Which occupied and virtual blocks of T1 and T2 matter: 6 electrons in 5 orbitals of fulminic acid with its N–C–H angle at 180°

Fulminic acid (CHNO, SMILES C#[N+][O-]), with its N–C–H angle set to 180°. It lies in the xy plane. Bond lengths in Å: C–N 1.15; N–O 1.18. We keep 6 electrons in 5 localized RHF/6-31G orbitals, and freeze the other 16. Filled in the mean field: 1 = π(C–N), 2 = πz(C–N), 3 = pz(O). Empty: 4 = π*(C–N–O), 5 = πz*(C–N–O).

H = Σ h_pq E_pq + ½ Σ (pq|rs)(E_pq E_rs − δ_qr E_ps), where E_pq = a_p†a_q + b_p†b_q, and a and b annihilate up and down electrons. Our bounds are for this finite model, defined by these rounded integrals, with h_pq = h_qp, (pq|rs) = (qp|rs) = (rs|pq) and all others zero. All energies are in millihartree.
h11 = −2735, h22 = −2732, h33 = −2446, h44 = −2312, h55 = −2268, h14 = 282, h23 = −213, h25 = 296, h35 = 56
(11|11) = 540, (11|22) = 496, (11|33) = 316, (11|44) = 514, (11|55) = 478, (22|22) = 540, (22|33) = 324, (22|44) = 478, (22|55) = 514, (33|33) = 681, (33|44) = 365, (33|55) = 381, (44|44) = 521, (44|55) = 483, (55|55) = 521
(12|12) = 22, (13|13) = 2, (14|14) = 148, (15|15) = 15, (23|23) = 20, (24|24) = 15, (25|25) = 148, (34|34) = 7, (35|35) = 84, (45|45) = 19
(11|14) = −53, (11|23) = 11, (11|25) = −46, (11|35) = −58, (22|14) = −46, (22|23) = 12, (22|25) = −53, (22|35) = −69, (33|14) = −70, (33|23) = 36, (33|25) = −72, (33|35) = 143, (44|14) = −40, (44|23) = 9, (44|25) = −37, (44|35) = −37, (55|14) = −37, (55|23) = 10, (55|25) = −40, (55|35) = −44
(12|13) = 1, (12|15) = −3, (12|24) = −3, (12|34) = −6, (12|45) = 18, (13|15) = −5, (13|24) = −5, (14|23) = −42, (14|25) = 119, (14|35) = −17, (15|24) = 15, (15|45) = −2, (23|25) = −52, (23|35) = 10, (24|45) = −2, (25|35) = −17, (34|45) = −4

We want the energy E of the lowest singlet to within 1, using only some blocks of the three-index conditions. A block takes each factor from one class of the mean field's orbitals: occupied (o), {1,2,3}; virtual (v), {4,5}. The variational 2-RDM (two-electron reduced density matrix) lower bound, or bootstrap, is a semidefinite program. Its unknowns are the one- and two-body moments (expectation values), and it minimizes ⟨H⟩ under conditions that the true state meets. The moments that it finds, the minimizer, need not be those of any state. They can be taken real, and averaged over spin rotations and the changes of orbitals' signs that leave H unchanged. We start with the sum rules ⟨N⟩ = 6, ⟨E_pq N⟩ = 6⟨E_pq⟩ and ⟨S²⟩ = 0, and with ⟨O†O⟩ ≥ 0 for every O that removes two electrons (the P condition), adds two (Q) or moves one (G). At each step we try further conditions, shortlist them, and from that list keep the cheapest that meets the target, or else the cheapest that gains at least half as much as the best. A new block can be a matrix of its own, or share one with other blocks, which adds the entries between them. If it joins the last matrix that we kept, we count only the rise in cost.

For orbital 1, say, α1 = a1†a1, β1 = b1†b1, α1′ = 1 − α1, n1 = E11, and m1 = 2 − n1. A configuration lists the number of electrons in each orbital. The upper bound comes from a truncated configuration-interaction (CI) trial state, here CI in the configurations 22200, 11211, 20202, 02220, 22002, 21102, 00222, 12111, 20220, 02202, 22101 and 01122, at −9685.70. Its main configurations, with their weights rounded down, are 22200 94.1%, 11211 1.9%, 20202 1.5%, 02220 1.3%, 22002 0.42%, 21102 0.30%. We build several such states with the help of full CI, which is affordable here, and pick one with a small error. Full CI also guides the search, by showing how much is left to gain. Numbers are computed in floating point unless they are called proved. Proved bounds are rounded outwards. Unproved energies and gains can be off by 1 in their last digit, as we round them so that they add up. Working uses the printed numbers, an expectation value given without working uses the unrounded moments, and a 0 may be a small number rounded.

Step 1. P, Q and G give −9690.04, which leaves a gap of 4.34. We show a few of the moments, rounded, in units of 10⁻⁴. We mostly pick ones that differ a lot from the trial state's, or that a test below depends on.
moment | meaning | trial state | minimizer
m1m3 | holes in π(C–N) times holes in pz(O) | 13 | 189
m1n4 | holes in π(C–N) times electrons in π*(C–N–O) | 792 | 955
m3n4 | holes in pz(O) times electrons in π*(C–N–O) | 13 | 243
n4n5 | electrons in π*(C–N–O) times electrons in πz*(C–N–O) | 255 | 487
E41² | a pair from π(C–N) to π*(C–N–O) | −2346 | −2575
E41E52 | electrons from π(C–N) to π*(C–N–O) and from πz(C–N) to πz*(C–N–O) | −2661 | −2855
E51E24 | electrons from π(C–N) to πz*(C–N–O) and from π*(C–N–O) to πz(C–N) | −19 | −65
Against the trial state, the minimizer changes the terms of H that move no electrons by +8.5. Among the others, it saves most on moving two electrons from π(C–N) and πz(C–N) to π*(C–N–O) and πz*(C–N–O) (−4.5), then a pair from π(C–N) to π*(C–N–O) (−3.4), then a pair from pz(O) to πz*(C–N–O) (−2.5).
With K = n4 + n5 electrons excited, ⟨K(K − 1)⟩/⟨K⟩ would be 1 for double excitations alone. It is 1.09 in the trial state and 1.42 in the minimizer, whose excitations come in larger bunches.

To find the numbered tests, we scan thousands of simple three-index inequalities at the minimizer, and pick a few that it breaks, favouring short ones with a large estimated gain.

Erdahl's T2 condition is ⟨O†O + OO†⟩ ≥ 0 for any sum O of products of a creator followed by two annihilators. The three-body terms cancel.
(1) This tests the amplitude for moving two electrons from π(C–N) and π*(C–N–O) to πz(C–N) and πz*(C–N–O) with the T2 operators u = a5†a1a4, v = b4†b2a4 and w = b5†a1b4, writing (u,v) for ⟨u†v + vu†⟩.
(u,u) = ⟨α1α4α5′ + α1′α4′α5⟩ = ⟨α4 − α1′α4 + α1′α5 − α4α5⟩ = 303 − 286 + 85 − 98 = 4
(v,v) = ⟨β2α4β4′ + β2′α4′β4⟩ = ⟨α4 − β2′α4 + β2′β4 − α4β4⟩ = 303 − 87 + 59 − 198 = 77
(w,w) = ⟨α1β4β5′ + α1′β4′β5⟩ = ⟨β4 − α1′β4 + α1′β5 − β4β5⟩ = 303 − 192 + 132 − 98 = 145
(u,v) = ⟨a5†b2†b4a1⟩ = −34
(u,w) = ⟨a4†b5†b4a5⟩ = 47
(v,w) = 0
For O = 4u + v − w, (O,O) = 16(4) + 77 + 145 + 8(−34) − 8(47) − 2(0) = −362, which is impossible. The trial state gives 34.

T1 is like T2, but for products of three annihilators.
(2) This tests the amplitude for moving two electrons from π(C–N) and π*(C–N–O) to πz(C–N) and πz*(C–N–O) with the T1 operators u = a1b1a4, v = a1a2b5 and w = b1a2a5.
(u,u) = ⟨α1β1α4 + α1′β1′α4′⟩ = ⟨α4 + α1′β1′ − α1′α4 − β1′α4⟩ = 303 + 179 − 286 − 192 = 4
(v,v) = ⟨α1α2β5 + α1′α2′β5′⟩ = ⟨β5 + α1′α2′ − α1′β5 − α2′β5⟩ = 380 + 42 − 132 − 219 = 71
(w,w) = ⟨β1α2α5 + β1′α2′α5′⟩ = ⟨α5 + β1′α2′ − β1′α5 − α2′α5⟩ = 380 + 93 − 132 − 301 = 40
(u,v) = ⟨−a2†b5†b1a4⟩ = 34
(u,w) = ⟨−a2†a5†a4a1⟩ = 2
(v,w) = ⟨−a1†b5†b1a5⟩ = 46
For O = 2u − v + w, (O,O) = 4(4) + 71 + 40 − 4(34) + 4(2) − 2(46) = −93, which is impossible. The trial state gives 118.

A condition's cost is its number of Lagrange multipliers: one for an equation or inequality, and r(r + 1)/2 for each spin block with r rows, which makes 1000 for P, Q and G. Its least eigenvalue is that of its matrix at the current minimizer, in the moments' units, with a row for each distinct product of operators. Its gain is the rise in the bound when we add it and solve again.
condition | cost | least eigenvalue | gain
T1 on ooo | 37 | 9379 | 0.00
T1 on oov | 192 | −53 | 0.82
T1 on ovv | 84 | −33 | 0.36
T1 on vvv | 3 | 9455 | 0.00
T2 on o†oo | 423 | −8.9 | 0.07
T2 on o†ov | 837 | −64 | 1.28
T2 on o†vv | 84 | 9390 | 0.00
T2 on v†oo | 192 | 9346 | 0.00
T2 on v†ov | 378 | −68 | 1.00
T2 on v†vv | 39 | 44 | 0.00
We keep T1 on oov, and the gap falls to 3.52.

Step 2.
moment | meaning | trial state | minimizer
m3 | holes in pz(O) | 128 | 180
n4 | electrons in π*(C–N–O) | 502 | 579
m1n4 | holes in π(C–N) times electrons in π*(C–N–O) | 792 | 899
E41E52 | electrons from π(C–N) to π*(C–N–O) and from πz(C–N) to πz*(C–N–O) | −2661 | −2860
E52E14 | electrons from πz(C–N) to πz*(C–N–O) and from π*(C–N–O) to π(C–N) | 657 | 743

(3) This tests the amplitude for moving two electrons from πz(C–N) and π*(C–N–O) to π(C–N) and πz*(C–N–O) with the T2 operators u = b5†a4a5, v = b2†a1a5 and w = b3†a3a4.
(u,u) = ⟨α4α5β5′ + α4′α5′β5⟩ = ⟨β5 + α4α5 − α4β5 − α5β5⟩ = 378 + 56 − 110 − 265 = 59
(v,v) = ⟨α1β2′α5 + α1′β2α5′⟩ = ⟨α1′ − α1′β2′ − α1′α5 + β2′α5⟩ = 279 − 87 − 55 + 203 = 340
(w,w) = ⟨α3β3′α4 + α3′β3α4′⟩ = ⟨α3′ − α3′β3′ − α3′α4 + β3′α4⟩ = 90 − 62 − 23 + 21 = 26
(u,v) = ⟨−a1†b5†b2a4⟩ = −148
(u,w) = ⟨a3†b5†b3a5⟩ = 10
(v,w) = 0
For O = 7u + 3v − 3w, (O,O) = 49(59) + 9(340) + 9(26) + 42(−148) − 42(10) − 18(0) = −451, which is impossible. The trial state gives 149.

(4) This tests the amplitude for moving a pair from π*(C–N–O) to πz*(C–N–O) with the T1 operators u = a1a4b4 and v = a1a5b5.
(u,u) = ⟨α1α4β4 + α1′α4′β4′⟩ = ⟨α1′ − α1′α4 − α1′β4 + α4β4⟩ = 279 − 275 − 175 + 167 = −4, which is already impossible
(v,v) = ⟨α1α5β5 + α1′α5′β5′⟩ = ⟨α1′ − α1′α5 − α1′β5 + α5β5⟩ = 279 − 55 − 93 + 265 = 396
(u,v) = ⟨a5†b5†b4a4⟩ = 33
For O = 11u − v, (O,O) = 121(−4) + 396 − 22(33) = −814, which is impossible. The trial state gives 140.

From here on we list a block on its own only if its least eigenvalue is negative, and among the six lowest for single blocks. We try only a few shared matrices: up to five that add a block to the last matrix that we kept and, from step 3, up to two that pair new blocks of the other type, T1 or T2. Where there are more to choose from, we compare their least eigenvalues, and favour low ones. We solve with 12 conditions, and list 7.
condition | cost | least eigenvalue | gain
T1 on ovv | 84 | −7.4 | 0.03
T2 on o†oo | 423 | −0.15 | 0.00
T2 on o†ov | 837 | −16 | 0.46
T2 on v†ov | 378 | −13 | 0.21
T1 on oov and ooo in one matrix | 187 | −1.9 | 0.05
T1 on oov and ovv in one matrix | 318 | −18 | 0.16
T1 on oov and vvv in one matrix | 39 | −0.39 | 0.00
The last addition has cut the gain of T1 on ovv from 0.36 to 0.03. We keep T2 on o†ov, and the gap falls to 3.06.

Step 3.
moment | meaning | trial state | minimizer
n4 | electrons in π*(C–N–O) | 502 | 576
m3n4 | holes in pz(O) times electrons in π*(C–N–O) | 13 | 82
m3n5 | holes in pz(O) times electrons in πz*(C–N–O) | 246 | 315
E41² | a pair from π(C–N) to π*(C–N–O) | −2346 | −2461
E41E52 | electrons from π(C–N) to π*(C–N–O) and from πz(C–N) to πz*(C–N–O) | −2661 | −2896

(5) This tests the amplitude for moving two electrons from π(C–N) and πz(C–N) to π*(C–N–O) and πz*(C–N–O) with the T2 operators u = b1†a3a5, v = b2†a3a4 and w = b4†a2a3.
(u,u) = ⟨β1′α3α5 + β1α3′α5′⟩ = ⟨α3′ − β1′α3′ + β1′α5 − α3′α5⟩ = 73
(v,v) = ⟨β2′α3α4 + β2α3′α4′⟩ = ⟨α3′ − β2′α3′ + β2′α4 − α3′α4⟩ = 124
(w,w) = ⟨α2α3β4′ + α2′α3′β4⟩ = ⟨1 − α2′ − α3′ − β4 + α2′α3′ + α2′β4 + α3′β4⟩ = 9435
(u,v) = ⟨−a5†b2†b1a4⟩ = 24
(u,w) = ⟨a5†b4†b1a2⟩ = −845
(v,w) = ⟨a4†b4†b2a2⟩ = −160
For O = 11u − v + w, (O,O) = 121(73) + 124 + 9435 − 22(24) + 22(−845) − 2(−160) = −406, which is impossible. The trial state gives 1240.

We solve with 15 conditions, and list 9.
condition | cost | least eigenvalue | gain
T1 on ovv | 84 | −0.30 | 0.00
T2 on v†ov | 378 | −4.2 | 0.06
T2 on o†ov and o†oo in one matrix | 1557 | −8.6 | 0.29
T2 on o†ov and o†vv in one matrix | 570 | −1.1 | 0.02
T2 on o†ov and v†oo in one matrix | 948 | −14 | 0.53
T2 on o†ov and v†ov in one matrix | 1458 | −15 | 0.38
T2 on o†ov and v†vv in one matrix | 363 | −5.7 | 0.07
T1 on ooo and ovv in one matrix | 220 | −8.6 | 0.18
T1 on ovv and vvv in one matrix | 111 | −0.33 | 0.00
We keep T2 on o†ov and v†oo in one matrix, and the gap falls to 2.53.

Step 4. The unit is now 10⁻⁵.
moment | meaning | trial state | minimizer
m3 | holes in pz(O) | 1283 | 1662
n4 | electrons in π*(C–N–O) | 5025 | 5625
m1n4 | holes in π(C–N) times electrons in π*(C–N–O) | 7916 | 8665
n4n5 | electrons in π*(C–N–O) times electrons in πz*(C–N–O) | 2550 | 2871
E41E52 | electrons from π(C–N) to π*(C–N–O) and from πz(C–N) to πz*(C–N–O) | −26607 | −28409
Against the trial state, the minimizer changes the terms of H that move no electrons by +6.24. Among the others, it saves most on moving two electrons from π(C–N) and πz(C–N) to π*(C–N–O) and πz*(C–N–O) (−3.94), then an electron from pz(O) to πz*(C–N–O) (−1.68), then a pair from π(C–N) to π*(C–N–O) (−1.62).

(6) This tests the amplitude for moving a pair from π*(C–N–O) to πz*(C–N–O) with the T2 operators u = b5†a1a4 and v = b4†a1a5.
(u,u) = ⟨α1α4β5′ + α1′α4′β5⟩ = ⟨α4 − α1′α4 + α1′β5 − α4β5⟩ = 2813 − 2677 + 844 − 951 = 29
(v,v) = ⟨α1β4′α5 + α1′β4α5′⟩ = ⟨α5 + α1′β4 − α1′α5 − β4α5⟩ = 3704 + 1655 − 546 − 951 = 3862
(u,v) = ⟨−a5†b5†b4a4⟩ = −493
For O = 8u + v, (O,O) = 64(29) + 3862 + 16(−493) = −2170, which is impossible. The trial state gives 756.

We solve with 13 conditions, and list 8.
condition | cost | least eigenvalue | gain
T1 on ovv | 84 | −30 | 0.00
T2 on v†ov | 378 | −34 | 0.00
T2 on o†ov, v†oo and o†oo in one matrix | 2097 | −81 | 0.29
T2 on o†ov, v†oo and o†vv in one matrix | 804 | −23 | 0.07
T2 on o†ov, v†oo and v†ov in one matrix | 1962 | −64 | 0.16
T2 on o†ov, v†oo and v†vv in one matrix | 519 | −115 | 0.55
T1 on ooo and ovv in one matrix | 220 | −38 | 0.01
T1 on ovv and vvv in one matrix | 111 | −30 | 0.00
We keep T2 on o†ov, v†oo and v†vv in one matrix, and the gap falls to 1.98.

Step 5. The unit is now 10⁻⁴.
moment | meaning | trial state | minimizer
m1 | holes in π(C–N) | 502 | 552
n4 | electrons in π*(C–N–O) | 502 | 558
m1n4 | holes in π(C–N) times electrons in π*(C–N–O) | 792 | 882
m1n5 | holes in π(C–N) times electrons in πz*(C–N–O) | 265 | 288
E41² | a pair from π(C–N) to π*(C–N–O) | −2346 | −2480

(7) This tests the amplitude for moving two electrons from πz(C–N) and π*(C–N–O) to π(C–N) and πz*(C–N–O) with the T1 operators u = a1a4b5, v = a1a2b4 and w = a2a4b4.
(u,u) = ⟨α1α4β5 + α1′α4′β5′⟩ = ⟨α1′ − α1′α4 − α1′β5 + α4β5⟩ = 276 − 267 − 87 + 93 = 15
(v,v) = ⟨α1α2β4 + α1′α2′β4′⟩ = ⟨β4 + α1′α2′ − α1′β4 − α2′β4⟩ = 279 + 41 − 174 − 79 = 67
(w,w) = ⟨α2α4β4 + α2′α4′β4′⟩ = ⟨α2′ − α2′α4 − α2′β4 + α4β4⟩ = 290 − 51 − 79 + 171 = 331
(u,v) = ⟨a4†b5†b4a2⟩ = 11
(u,w) = ⟨a1†b5†b4a2⟩ = −66
(v,w) = ⟨a4†a1α2′ − a4†a1β4⟩ = 3 − (−32) = 35
For O = 5u − v + w, (O,O) = 25(15) + 67 + 331 − 10(11) + 10(−66) − 2(35) = −67, which is impossible. The trial state gives 73.

We solve with 11 conditions, and list 6.
condition | cost | least eigenvalue | gain
T2 on v†ov | 378 | −0.04 | 0.00
T2 on o†ov, v†oo, v†vv and o†oo in one matrix | 2331 | −12 | 0.38
T2 on o†ov, v†oo, v†vv and o†vv in one matrix | 906 | −3.8 | 0.05
T2 on o†ov, v†oo, v†vv and v†ov in one matrix | 2178 | −38 | 0.33
T1 on ooo and ovv in one matrix | 220 | 0.09 | 0.00
T1 on ovv and vvv in one matrix | 111 | 0.72 | 0.00
We keep T2 on o†ov, v†oo, v†vv and v†ov in one matrix, and the gap falls to 1.65.

Step 6.
moment | meaning | trial state | minimizer
m1 | holes in π(C–N) | 502 | 542
m3 | holes in pz(O) | 128 | 154
n4 | electrons in π*(C–N–O) | 502 | 545
E41² | a pair from π(C–N) to π*(C–N–O) | −2346 | −2447
E41E52 | electrons from π(C–N) to π*(C–N–O) and from πz(C–N) to πz*(C–N–O) | −2661 | −2733

We solve with 9 conditions, and list 4.
condition | cost | least eigenvalue | gain
T2 on o†ov, v†oo, v†vv, v†ov and o†oo in one matrix | 3087 | −5.9 | 0.27
T2 on o†ov, v†oo, v†vv, v†ov and o†vv in one matrix | 1230 | −2.0 | 0.09
T1 on ooo and ovv in one matrix | 220 | 0 | 0.00
T1 on ovv and vvv in one matrix | 111 | 0.32 | 0.00
We keep T2 on o†ov, v†oo, v†vv, v†ov and o†oo in one matrix, and the gap falls to 1.38.

Step 7.
moment | meaning | trial state | minimizer
m1 | holes in π(C–N) | 502 | 536
m3 | holes in pz(O) | 128 | 149
n4 | electrons in π*(C–N–O) | 502 | 538
E41² | a pair from π(C–N) to π*(C–N–O) | −2346 | −2429
E41E52 | electrons from π(C–N) to π*(C–N–O) and from πz(C–N) to πz*(C–N–O) | −2661 | −2726
Against the trial state, the minimizer changes the terms of H that move no electrons by +3.36. Among the others, it saves most on moving two electrons from π(C–N) and πz(C–N) to π*(C–N–O) and πz*(C–N–O) (−1.45), then a pair from π(C–N) to π*(C–N–O) (−1.23), then an electron from pz(O) to πz*(C–N–O) (−0.97).

We solve with 7 conditions, and list 3.
condition | cost | least eigenvalue | gain
T2 on o†ov, v†oo, v†vv, v†ov, o†oo and o†vv in one matrix | 1581 | −3.6 | 0.21
T1 on ooo and ovv in one matrix | 220 | 0.04 | 0.00
T1 on ovv and vvv in one matrix | 111 | 0.04 | 0.00
We keep T2 on o†ov, v†oo, v†vv, v†ov, o†oo and o†vv in one matrix, and the gap falls to 1.17.

We stop here, at our limit of seven steps.

T2′ extends T2 by letting each of its two squares add its own single annihilators, on any of the same orbitals, to O.
These seven additions cost 9342, and fall short of the target. Leaving out each matrix in turn would lose 0.00 and 2.35. For comparison, P, Q and G would leave 2.68 with all of T1 at a cost of 875, or 1.17 with all of T2′ at a cost of 10455.

For the conditions that we kept, the Lagrange multipliers write H as a constant plus terms with nonnegative expectation values (a sum-of-squares certificate, too long to print). Rounding them and the trial state, checking in exact arithmetic and rounding the result outwards proves −9686.87 ≤ E ≤ −9685.69.
Evaluating the certificate in the trial state shows where the remaining gap is, rounded so as to add up: 0.12 in Q and 1.05 in T2 on o†ov, v†oo, v†vv, v†ov, o†oo and o†vv in one matrix. The other conditions have under 0.01 each. Full CI gives −9686.50, so 0.80 of the gap is the trial state's own error.